Diffusion coefficient of a two-lane exclusion process

Each site of an infinite chain is a rung, with no particle (0), one in the upper (U) or lower (L) lane, or both (2). Strings of adjacent sites change at these rates:
U0 ⇌ 0U: 1 both ways
UL ⇌ 02: 1/2 both ways
20 ⇌ LU: 1/2 both ways
2L ⇌ L2: 1/4 both ways
L0 ⇌ 0L: 1 both ways
LU ⇌ 02: 1/2 both ways
20 ⇌ UL: 1/2 both ways
2U ⇌ U2: 1/4 both ways
U ⇌ L: 1/2 forward, 1/12 back
In equilibrium the sites are independent, and 0, U, L, 2 have probabilities 1/4, 1/12, 1/2, 1/6. Particles are conserved, so there is no gap: if nothing else is conserved, hydrodynamics predicts that a wave of small wave number k relaxes at the rate Dk². Bound the Green–Kubo coefficient D.

Bounds are rounded outwards (lower ones down, upper ones up). Percentages come from the printed bounds, and the one after “at least” is rounded down.

The density is 11/12, and the particle number's variance per site is χ = 59/144. By the Varadhan–Spohn formula, Dχ is the infimum of ΣPc(d + δG)². The sum is over the forward moves, of probability P, rate c and particle displacement d, and δG is the change in any weighted count G of local patterns. G = 0 gives Dχ ≤ (1/48) + (1/24)(1/2) + (1/24)(1/2) + (1/12)(1/4) + (1/8) + (1/24)(1/2) + (1/24)(1/2) + (1/72)(1/4) = 73/288, so D ≤ 73/118.

Upper bounds. Let N count a pattern, with * for any site. Scaling one count optimally removes b²/A, where b = ΣPc·d·δG and A = ΣPc·δG². For G = N(2L) − N(L2), the flux Pc splits by (d, δG), apart from (0, 0), as (0, −1): 5/864, (0, 1): 5/864, (1, −2): 5/864, (1, −1): 41/864, (1, 0): 527/3456, (1, 1): 3/64, (1, 2): 1/1152. The distinct gains from a pattern of up to 2 sites that contains no 0, alone or less its mirror image:
G | b | A | D ≤
N(U2) | 1/1152 | 2/81 | 0.6186
N(L2) | 1/192 | 37/576 | 0.6177
N(2U) − N(U2) | −1/576 | 361/6912 | 0.6186
N(2L) − N(L2) | −1/96 | 229/1728 | 0.6167
Together, N(2L) − N(L2) and N(2U) − N(U2) have A = [[916,−198], [−198,361]]/6912 and b = (−1/96, −1/576). The weights −A⁻¹b = (0.0973, 0.0866) remove b·A⁻¹b, and give D ≤ 0.6159.

Lower bounds. Take other reversible rates a, of either sign, on the same moves, such that forward minus backward rates in a window equal h(window less its last site) − h(window less its first). Then ΣPa·δG = 0 for every G, and Cauchy–Schwarz gives Dχ ≥ (ΣPad)²/Σ(Pa²/c).
With each rule padded to 2 sites (an odd extra site goes on the right), take a = 8 for U0→0U, 5 for UL→02, 5 for 20→LU, 2 for 2L→L2, 8 for L0→0L, 5 for LU→02, 5 for 20→UL, 2 for 2U→U2, and otherwise 0. Then h = 8[U] + 8[L] + 10[2], where brackets test a pattern. So Dχ ≥ (79/36)²/(173/9), and D ≥ 0.6114.

Optimizing over all patterns, or all such rates, within a window:
sites | independent choices of a | D ≥ | D ≤ | seconds
2 | 4 | 0.6115 | 0.6158 | <0.01
3 | 10 | 0.6115 | 0.61526 | 0.08
4 | 51 | 0.61423 | 0.61511 | 1
5 | 192 | 0.61450 | – | 3

So 0.61450 ≤ D ≤ 0.61511, a width of 0.099% of the upper bound. The uncorrelated estimate G = 0 is too high by at least 0.57%. With the same rates at other densities (a on 4 sites, G on 3):
density | bound from G = 0 | D ≥ | D ≤
67/308 | 0.9387 | 0.9381 | 0.9383
1/2 | 0.8310 | 0.8286 | 0.8293
19/14 | 0.4042 | 0.4016 | 0.4021
129/76 | 0.3009 | 0.3003 | 0.3004